Periodic minorants for the fluxonium potential 0.125φ² − 2 cos φ

A Josephson junction shunted by an inductor, at zero flux, has H = 4n² + V in units of its charging energy, with V = 0.125φ² − 2 cos φ. Here n = −i d/dφ, and φ runs over the whole line. Bound the two lowest levels, E₀ and E₁.

Bounds, including those on π² and E₁ − E₀, are rounded outwards (lower ones down, upper ones up). Gaps come from the printed numbers.

Replacing the cosine by −2 leaves an oscillator of frequency √2, so E₀ ≥ −1.30 and E₁ ≥ 0.12. To do better, take a whole number M, put z = cos(φ/M), and keep the first J of the positive terms in φ² = M²[2(1 − z) + (1/3)(1 − z)² + (4/45)(1 − z)³ + …], for |φ| ≤ πM. Neumann cuts at ±πM only lower the levels, so in each parity the lesser of the inner level and the least V outside is a lower bound. With M = 3, V > 9.025 outside, as π² > 9.8, and J = 1 gives V ≥ −8z³ + 3.75z + 2.25 inside. The inner problem's lowest even and odd states ψ have the sign of a factor G, so μₜ = ∫zᵗGψ dφ are moments of a positive measure (Handy and Bessis). Write (H − E)Gh(z) = GR, with primes for d/dz. Then ∫GRψ dφ = 0 is their recursion.
For E₀, with G = 1 and μ₀ = 1:
  R = ((4/9)z² − 4/9)h″ + (4/9)zh′ + (−8z³ + 3.75z + 2.25 − E)h
  −8μₜ₊₃ + 3.75μₜ₊₁ + [(1/36)(16t² + 81) − E]μₜ − (4/9)t(t − 1)μₜ₋₂ = 0
  μ₃ = (9 − 4E + 15μ₁)/32
  μ₄ = (97μ₁ − 36Eμ₁ + 135μ₂)/288
  μ₅ = (191 − 540E + 2025μ₁ + 4640μ₂ − 1152Eμ₂)/9216
At E = −0.17,
  h = z⁷ − 0.5z⁵ + 0.7z⁴ + 0.6z³ + 0.4z² − 0.1z + 0.27
  h′ = 7z⁶ − 2.5z⁴ + 2.8z³ + 1.8z² + 0.8z − 0.1
  h″ = 42z⁵ − 10z³ + 8.4z² + 3.6z + 0.8
  R = −8z¹⁰ + 7.75z⁸ + (8369/450)z⁷ − 6.675z⁶ − (46813/1800)z⁵ + (10937/1125)z⁴ + (8591/1125)z³ − (21863/9000)z² − (15731/18000)z + 13403/45000
R is positive for −1 < z < 1, with minimum 0.0033 at z ≈ 0.824. As h > 0 too, the local energy E + R/h exceeds E, and E₀ > −0.17 (Barta).
For E₁, with G = sin(φ/6) and μ₀ = 1:
  R = ((4/9)z² − 4/9)h″ + ((8/9)z + 4/9)h′ + (−8z³ + 3.75z + 85/36 − E)h
  −8μₜ₊₃ + 3.75μₜ₊₁ + [(1/36)(16t² + 16t + 85) − E]μₜ + (4/9)tμₜ₋₁ − (4/9)t(t − 1)μₜ₋₂ = 0
  μ₃ = (85 − 36E + 135μ₁)/288
  μ₄ = (16 + 117μ₁ − 36Eμ₁ + 135μ₂)/288
  μ₅ = (251 − 540E + 3049μ₁ + 5792μ₂ − 1152Eμ₂)/9216
At E = 2.43,
  h = z⁷ + 2z⁶ + 0.8z⁴ + 3.5z³ + 0.45z + 2.47
  h′ = 7z⁶ + 12z⁵ + 3.2z³ + 10.5z² + 0.45
  h″ = 42z⁵ + 60z⁴ + 9.6z² + 21z
  R = −8z¹⁰ − 16z⁹ + 3.75z⁸ + 25.92z⁷ + (923/75)z⁶ − (31/3)z⁵ − (30257/3000)z⁴ + (79/900)z³ + 2.0875z² + (1789/6000)z + 1343/45000
R is positive for −1 < z < 1, with minimum 0.0078 at z ≈ 0.638. Also h > 0, so E₁ > 2.43.

The table has the best bounds found for other M and J too, each with an exactly checked h. Diagonalization guides the choice of M, E and the highest moment, and the times leave out the lower orders run first. The gap is from E₀'s lower bound to its best upper bound, which is given below, relative to E₁ − E₀ ≈ 2.94.

M | J | highest moment in either parity | E₀ ≥ | E₁ ≥ | gap | seconds
3 | 1 | 16 | −0.1349 | 2.48 | 0.0025 | 0.3
3 | 2 | 16 | −0.12859 | 2.739 | 3.2×10⁻⁴ | 0.3
4 | 1 | 20 | −0.1318 | 2.67 | 0.0014 | 0.4
4 | 3 | 24 | −0.127703 | 2.8103 | 1.5×10⁻⁵ | 0.6
5 | 4 | 32 | −0.1276596 | 2.81585 | 6.9×10⁻⁷ | 1
6 | 6 | 40 | −0.12765831 | 2.8162567 | 2.5×10⁻⁷ | 2

For M = 4 and J = 3 the potential is (−720z⁴ − 8z³ + 774z² − 264z + 128)/45. Moments up to z⁴, z⁸, z¹², z¹⁶, z²⁰ and z²⁴ give E₀ ≥ −2.1, −0.54, −0.159, −0.1287, −0.127721 and −0.127703.

From above, a Gaussian of variance v, and φ times it, have the energies
  1/v + 0.125v − 2 exp(−0.5v)
  3/v + 0.375v − 2(1 − v) exp(−0.5v)

oscillator states of each parity | v | E₀ ≤ | E₁ ≤
1 | 1.4 | −0.103 | 3.07
4 | 1.4 | −0.12731 | 2.845
12 | 1.4 | −0.12765758 | 2.8162619
45 | 1 | −0.12765758 | 2.8162619

So the best bounds put the transition energy E₁ − E₀ in [2.94391428, 2.94392021].